Two-orbital bosons with pair exchange on the fluorite lattice at filling 1/2

Each site of the infinite fluorite lattice (fcc A sites, bonded to B sites in all the tetrahedral holes) holds any number of bosons a and b, with n = n_a + n_b. An A site (1/3 of all) has 8 neighbours, and a B site has 4 neighbours.
H = −Σ_⟨ij⟩ K_ij + Σ u_i, with K_ij = a_i†a_j + b_i†b_j + h.c. and u = (15/2)n(n − 1) − (3/2)(a†² + b†²)(a² + b²).
Bound e, the lowest energy per site at mean density ⟨n⟩ = 1/2.

Bounds and percentage ranges are rounded outwards (lower ends down, upper ends up). Gaps and other percentages come from the printed numbers.

Anderson's bound writes H as a sum of overlapping cluster Hamiltonians h, each at least its lowest level. A chemical potential handles the density: replacing u by v = u + 2.1n shifts e by 1.05. Each h conserves N = Σ n, so small N can be diagonalized (levels at or near the minimum are rounded down, to certified floors). For the tail of large N, h is bounded by a sum of one-site floors, since ±K_ij ≤ n_i + n_j, and (a†² + b†²)(a² + b²) ≤ n² gives u ≥ −(15/2)n + 6n².
A bond, from A to B, has h = −K₁₂ + (1/8)v₁ + ¼v₂. For N = 0…3 the lowest levels are 0, −0.6149, −0.609, 0.457. For whole n the floor is 0.75n² − 1.675n ≥ 2n − 4.35 on A and 1.5n² − 2.35n ≥ 2n − 2.85 on B, so h ≥ 2N − 7.2, which is at least 0.8 from N = 4 on. So e ≥ −1.05 + 8/3 × (−0.6149) ≥ −2.690.

Trial states bound e from above. The best Gutzwiller product of one-site states that was found has probabilities P(0), P(1), … ≈ 0.449, 0.485, 0.064, 0.002, <0.001, … with a condensate amplitude of 0.73 on A, and 0.583, 0.394, 0.023, <0.001, … with a condensate amplitude of 0.62 on B. From its unrounded amplitudes, on-site energy 0.438 and hopping −2.41 give e ≤ −1.972. Products of clusters of 2 and 1 sites, holding 1/8 of the bonds, give −1.977. Those of 3 sites, holding 1/4 of the bonds, give −1.982.

In the table, a cluster's bonds first have equal weights within a class, each with its share of its ends. Then each u, n and bond gets its own weight. The chemical potential is optimized for every entry. Sectors up to the listed N are certified one by one, on symmetric states, which hold the lowest level by Perron–Frobenius. Gaps from the reweighted bounds to −1.982 are relative to T = 2.41, the size of the hopping energy in the cluster product.
clusters | sites | N ≤ | states in the largest sector | e ≥ (equal) | e ≥ (reweighted) | gap | seconds
bonds | 2 | 18 | 1330 | −2.689 | −2.689 | 29% | 0.2
pairs of adjacent bonds | 3, 3 | 7 | 416 | −2.443 | −2.422 | 18% | 0.3
4-rings | 4 | 8 | 1859 | −2.357 | −2.357 | 16% | 0.2

At the optimum the 4-site cluster has N = 2 and 3 with weights 0.89 and 0.11. Thus −2.357 ≤ e ≤ −1.982, and the Gutzwiller bound is too high by 0.41% to 16% of T.

With the hopping scaled by s, using reweighted 4-rings:
s | e ≥ | Gutzwiller e ≤
1/4 | −0.517 | −0.379
1/2 | −1.095 | −0.848
3/4 | −1.713 | −1.386
5/4 | −3.018 | −2.587
3/2 | −3.689 | −3.223
2 | −5.052 | −4.532
As e is concave in s, the true hopping energy at s = 1 is at least (−5.052 + 1.982)/1 = −3.07 and at most (−1.982 + 0.517)/0.75 < −1.953.